Bounds from concavity in the t–Jz model on a chain with four-rings, pentagons and four sites per cell at n = 7/8

Spin-½ electrons move on an infinite one-dimensional lattice with sites A, B, C and D in each cell, and the operators c are projected so that no site is doubly occupied. Each cell's bonds, with the far end's cell offset in brackets, are of five types:
  α: A–B, C–D
  β: A–C
  γ: B–D
  δ: A–A(1), C–C(1)
  ζ: B–D(1)
Coordination numbers are 4 for A and C, and 3 for B and D.

  H = Σ_bonds [−t T_ij + Jz(Sᶻ_i Sᶻ_j − (1/4) n_i n_j)],

with T_ij = Σ_σ (c†_iσ c_jσ + h.c.), n_i = n_i↑ + n_i↓ and S_i the spin at i. Here t = −1 and Jz = 0.5. There are n = 7/8 electrons per site, or 7/2 per cell, with any magnetization, and e is the ground-state energy per site. What do energy bounds at other values of Jz prove about w = ⟨∂H/∂Jz⟩ per site, in any ground state at Jz = 0.5?

Bounds on e and w are rounded outwards (lower ones down, upper ones up), and a tiny safety margin can shift even round values. Gaps come from the printed numbers.

Here w = 0.5⟨Sᶻ_i Sᶻ_j on α bonds⟩ − 0.125⟨n_i n_j on α bonds⟩ + 0.25⟨Sᶻ_i Sᶻ_j on β bonds⟩ − 0.0625⟨n_i n_j on β bonds⟩ + 0.25⟨Sᶻ_i Sᶻ_j on γ bonds⟩ − 0.0625⟨n_i n_j on γ bonds⟩ + 0.5⟨Sᶻ_i Sᶻ_j on δ bonds⟩ − 0.125⟨n_i n_j on δ bonds⟩ + 0.25⟨Sᶻ_i Sᶻ_j on ζ bonds⟩ − 0.0625⟨n_i n_j on ζ bonds⟩, averaged over equivalent terms. The ground state at Jz = 0.5 is a trial state at any other Jz, so e(Jz) ≤ e(0.5) + (Jz − 0.5)w. A lower bound at a larger Jz therefore limits w from below, and one at a smaller Jz from above.

Lower bounds come from Anderson's argument. In a symmetry-averaged state equivalent terms have equal means, so one cell of H − μ Σ n_i has the same mean as any cluster operator h with the same total coefficient for each type of term. That mean is at least the lowest level of h over all particle numbers, or the sum of these if several clusters share h. The equivalent sites are A ~ C and B ~ D. The coefficients are optimized on the sites A0 B0 C0 D0 D1 (I) and A0 A1 B1 C1 A2 (II), and then on A0 B0 C0 D0 A1 B1 C1 D1 D2, in 5 s a point. Sites are named by position, so B1 is site B of cell 1. Upper bounds are from matrix-product states of bond dimension up to 56. The gap between the two is given relative to the energy that the upper bound gains over uncorrelated sites, filled at random.

At Jz = 0.5, with sites numbered from 1 as listed, the coefficients on five sites, at μ = 2.23, round to
  h on I = 1.18 T_12 + 0.55 T_34 + 0.43 T_13 + T_24 + T_25 + 0.19 Sᶻ_1 Sᶻ_2 + 0.02 Sᶻ_3 Sᶻ_4 + 0.01 Sᶻ_1 Sᶻ_3 + 0.5 Sᶻ_2 Sᶻ_4 + 0.5 Sᶻ_2 Sᶻ_5 − 0.45 n_1 n_2 − 0.13 n_3 n_4 + 0.11 n_1 n_3 − 0.125 n_2 n_4 − 0.125 n_2 n_5 − 0.84 n_1 − 0.73 n_3 − 2.41 n_2 − 1.18 n_4 − 0.63 n_5.
  h on II = 0.27 T_23 + 0.57 T_24 + 2(T_12 + T_25)/2 + 0.79 Sᶻ_2 Sᶻ_3 + 0.49 Sᶻ_2 Sᶻ_4 + (Sᶻ_1 Sᶻ_2 + Sᶻ_2 Sᶻ_5)/2 + 0.33 n_2 n_3 − 0.235 n_2 n_4 − 0.25(n_1 n_2 + n_2 n_5)/2 − 0.93(n_1 + n_5)/2 − 2.04 n_2 + 0.08 n_4 − 0.24 n_3.
With 0, 1, 2, … electrons the lowest levels are about 0.00, −3.68, −5.47, −6.35, −6.815, −6.815 on I; 0.00, −2.97, −3.70, −3.854, −3.854, −3.855 on II. The proved minima give e ≥ [−6.8151 − 3.8551 + 2.23 × 3.5]/4 ≥ −0.717.

At Jz = 1, the coefficients on five sites, at μ = 0.99, round to
  h on I = 0.85 T_12 + 0.32 T_34 + 0.26 T_13 + T_24 + T_25 + 0.7 Sᶻ_1 Sᶻ_2 + 0.23 Sᶻ_3 Sᶻ_4 + 0.22 Sᶻ_1 Sᶻ_3 + Sᶻ_2 Sᶻ_4 + Sᶻ_2 Sᶻ_5 − 0.41 n_1 n_2 − 0.01 n_3 n_4 − 0.1 n_1 n_3 − 0.25 n_2 n_4 − 0.25 n_2 n_5 − 0.01 n_1 − 0.21 n_3 − 1.09 n_2 − 0.45 n_4 − 0.34 n_5.
  h on II = 0.83 T_23 + 0.74 T_24 + 2(T_12 + T_25)/2 + 1.07 Sᶻ_2 Sᶻ_3 + 0.78 Sᶻ_2 Sᶻ_4 + 2(Sᶻ_1 Sᶻ_2 + Sᶻ_2 Sᶻ_5)/2 − 0.08 n_2 n_3 − 0.15 n_2 n_4 − 0.5(n_1 n_2 + n_2 n_5)/2 − 0.15(n_1 + n_5)/2 − 1.62 n_2 + 0.01 n_4 − 0.1 n_3.
The levels are about 0.00, −2.41, −3.42, −3.80, −3.910, −3.908 on I; 0.00, −2.80, −3.528, −3.558, −3.558, −3.553 on II. The proved minima give e ≥ [−3.9100 − 3.5584 + 0.99 × 3.5]/4 ≥ −1.001. A separate certificate, not shown, has less rounded coefficients, and its own minima over all particle numbers give −1.000.

The table's other lower bounds, including all those on 9 sites, come from separate certificates that are not shown. Unless stated otherwise, what follows uses the better lower bound in each row.
Jz | lower bound, 5 sites | lower bound, 9 sites | upper bound | uncorrelated sites | gap
0 | −0.453 | −0.444 | – | – | –
0.125 | −0.517 | −0.495 | – | – | –
0.25 | −0.583 | −0.553 | −0.488 | −0.084 | 16%
0.375 | −0.649 | −0.616 | – | – | –
0.5 | −0.717 | −0.681 | −0.615 | −0.167 | 15%
0.75 | −0.856 | −0.817 | – | – | –
1 | −1.000 | −0.958 | −0.898 | −0.335 | 11%
1.5 | −1.311 | −1.250 | – | – | –
2 | −1.647 | −1.548 | – | – | –

The chords from Jz = 0.5 are:
  to 0: w ≤ (−0.615 + 0.444)/0.5 ≤ −0.342
  to 0.125: w ≤ (−0.615 + 0.495)/0.375 ≤ −0.320
  to 0.25: w ≤ (−0.615 + 0.553)/0.25 ≤ −0.248
  to 0.375: w ≤ (−0.615 + 0.616)/0.125 ≤ 0.008
  to 0.75: w ≥ (−0.817 + 0.615)/0.25 ≥ −0.808
  to 1: w ≥ (−0.958 + 0.615)/0.5 ≥ −0.686
  to 1.5: w ≥ (−1.250 + 0.615) ≥ −0.635
  to 2: w ≥ (−1.548 + 0.615)/1.5 ≥ −0.622
So −0.622 ≤ w ≤ −0.342, from Jz = 2 and 0. The trial state has −0.539 (uncertified). With five sites the range is −0.688 to −0.324. The short chord to 0.75 is not the best, and over so small a step the gap 0.066 amounts to 0.26 in w.

At Jz = 0.25 the best chords go to 2 and 0: w ≥ (−1.548 + 0.488)/1.75 ≥ −0.606 and w ≤ (−0.488 + 0.444)/0.25 ≤ −0.176, against −0.476 in the trial state.
At Jz = 1 the best chords go to 2 and 0.125: w ≥ (−1.548 + 0.898) ≥ −0.650 and w ≤ (−0.898 + 0.495)/0.875 ≤ −0.460, against −0.585 in the trial state.
These two ranges overlap, so they do not prove that w changes at all. Concavity also fills in the table: e(0.625) is at least the average of −0.681 and −0.817, so at least −0.749, and at most −0.615 + 0.125 × (−0.342) ≤ −0.657.